The order of 2 forms of CH₂Be, by two-sided energy bounds

A. H₂CBe is planar (yz), with C–Be in that order along the twofold axis z. It has C–H = 1.10 Å, C–Be = 1.54 Å and ∠HCBe = 123°. Its state is the lowest ¹A₁ in C₂v, from 3a₁² 1b₂² 4a₁² 1b₁².
B. H₂CBe is planar (yz), with C–Be in that order along the twofold axis z. It has C–H = 1.10 Å, C–Be = 1.66 Å and ∠HCBe = 125°. Its state is the lowest ³B₁ in C₂v, from 3a₁² 1b₂² 4a₁² 1b₁¹ 5a₁¹.

At each geometry Ĥ is the Coulomb Hamiltonian of 8 electrons (4 more are frozen) in 9 orbitals: the highest occupied orbitals of restricted Hartree–Fock in cc-pVTZ, and the virtual combinations that complete the ANO-RCC-MB space by largest overlap, less the highest. Its rounded integrals define a finite-basis problem, not the continuum one. Bound the energy differences, in mEh, from k Lanczos steps on each Hartree–Fock (HF) determinant. Bounds are rounded outwards. Widths are taken from the printed bounds; other table entries, intermediate steps and diagnostics use unrounded values.

As exceptions, Ritz differences, bounds on differences and percentages based on them come from bounds that are already rounded. The percentage after “at least” is rounded down.

Count each spectrum from its own HF energy (−53.517 Eh for A), so that the first Lanczos element is a₁ = 0. Later diagonal elements are a_k, and off-diagonal ones b_k. β is the second level rounded down, proved by an untimed Cholesky factorization of the whole matrix with its lowest state lifted. Percentages are the largest uncertified weights of excitations.
form | HF energy | states | second level | β | largest part of b₁² | b₁ | a₂ | b₂
A | 0 | 1408 | 78% 4a₁ → 5a₁ | 71 | 16% 3a₁ 1b₂ → 6a₁ 3b₂ | 293.96 | 1530.10 | 703.81
B | −77.40355 | 1888 | 52% 1b₁ → 2b₁ | 188 | 24% 1b₂² → 3b₂² | 226.62 | 1650.14 | 531.54

The lowest Ritz value U is an upper bound, and Temple's U − σ²/(β − U) a lower one. Lehmann's, the best from the same moments, is the lowest level after adding the diagonal element that makes β an eigenvalue. Take k = 2. For B, U = 1650.14/2 − √(1650.14²/4 + 226.62²) ≈ −30.56, with the residual σ = 531.54×30.56/√(226.62² + 30.56²) = 71.04, so Temple gives −30.56 − 71.04²/218.56 ≈ −53.7. Lehmann's extra element is 188 + 531.54²/(1650.14 − 188 + 226.62²/188) = 350.8, which gives −51.5. For A, U = 1530.10/2 − √(1530.10²/4 + 293.96²) ≈ −54.53, with the residual σ = 703.81×54.53/√(293.96² + 54.53²) = 128.37, so Temple gives −54.53 − 128.37²/125.53 ≈ −185.9. Lehmann's extra element is 71 + 703.81²/(1530.10 − 71 + 293.96²/71) = 256.1, which gives −165.8.

To enclose the difference between A and B (uncertified, 40.12), start from that of the HF energies, add a bound on the first one's correlation energy, and subtract the opposite bound on the second's. The correlation energies shown use Lehmann's bound:
k | ms | correlation, B | correlation, A | Ritz difference (no bound) | Temple | Lehmann | width/difference
1 | 5 | [−273.2, 0] | [−1217.1, 0] | 77.4 | [−1139.7, 350.7] | [−1139.7, 350.7] | 37
2 | 9 | [−51.5, −30.5] | [−165.8, −54.5] | 53.4 | [−78.0, 76.7] | [−57.9, 74.5] | 3.3
3 | 14 | [−40.1, −33.8] | [−102.8, −64.9] | 46.30 | [−16.2, 56.2] | [8.4, 52.7] | 1.1
4 | 18 | [−37.2, −35.0] | [−84.3, −69.4] | 43.00 | [15.7, 46.8] | [28.1, 45.3] | 0.43
6 | 27 | [−36.26, −35.77] | [−75.4, −71.7] | 41.47 | [32.87, 42.91] | [37.77, 41.97] | 0.10
8 | 35 | [−36.11, −35.98] | [−73.7, −72.4] | 40.98 | [36.58, 41.38] | [39.68, 41.12] | 0.036
10 | 44 | [−36.063, −36.037] | [−73.43, −73.02] | 40.42 | [38.220, 40.501] | [40.010, 40.447] | 0.011
12 | 52 | [−36.054, −36.048] | [−73.37, −73.25] | 40.20 | [39.511, 40.216] | [40.081, 40.208] | 0.0032
16 | 69 | [−36.052, −36.050] | [−73.335, −73.326] | 40.13 | [40.087, 40.130] | [40.118, 40.130] | 0.00030

Against the uncertified −36.05 and −73.33, the printed upper bounds at k = 4 are off by 1.05 and 3.93, which cancel to 2.88 in their difference. In the enclosure they add, along with Lehmann's 1.15 and 10.97, to 17.1 before its own rounding. The first row to prove that A lies above B is k = 3. Correlation within this space lowers the difference by at least 48%.

form | largest weights (uncertified) | correlation, k = 16 | above B | kJ/mol | CCSD(T), kJ/mol
A | 90% RHF and 2.6% 1b₁² → 2b₁² | [−73.335, −73.326] | [40.118, 40.130] | [105.32, 105.37] | 78.2
B | 97% ROHF | [−36.052, −36.050] | 0 | 0 | 0

Another symmetry of the same spin was not excluded from lying lower at A. The last column, uncertified, correlates the valence electrons in all of cc-pVTZ. It puts A 26% below the middle of its interval, an effect of the small space that the bounds do not cover.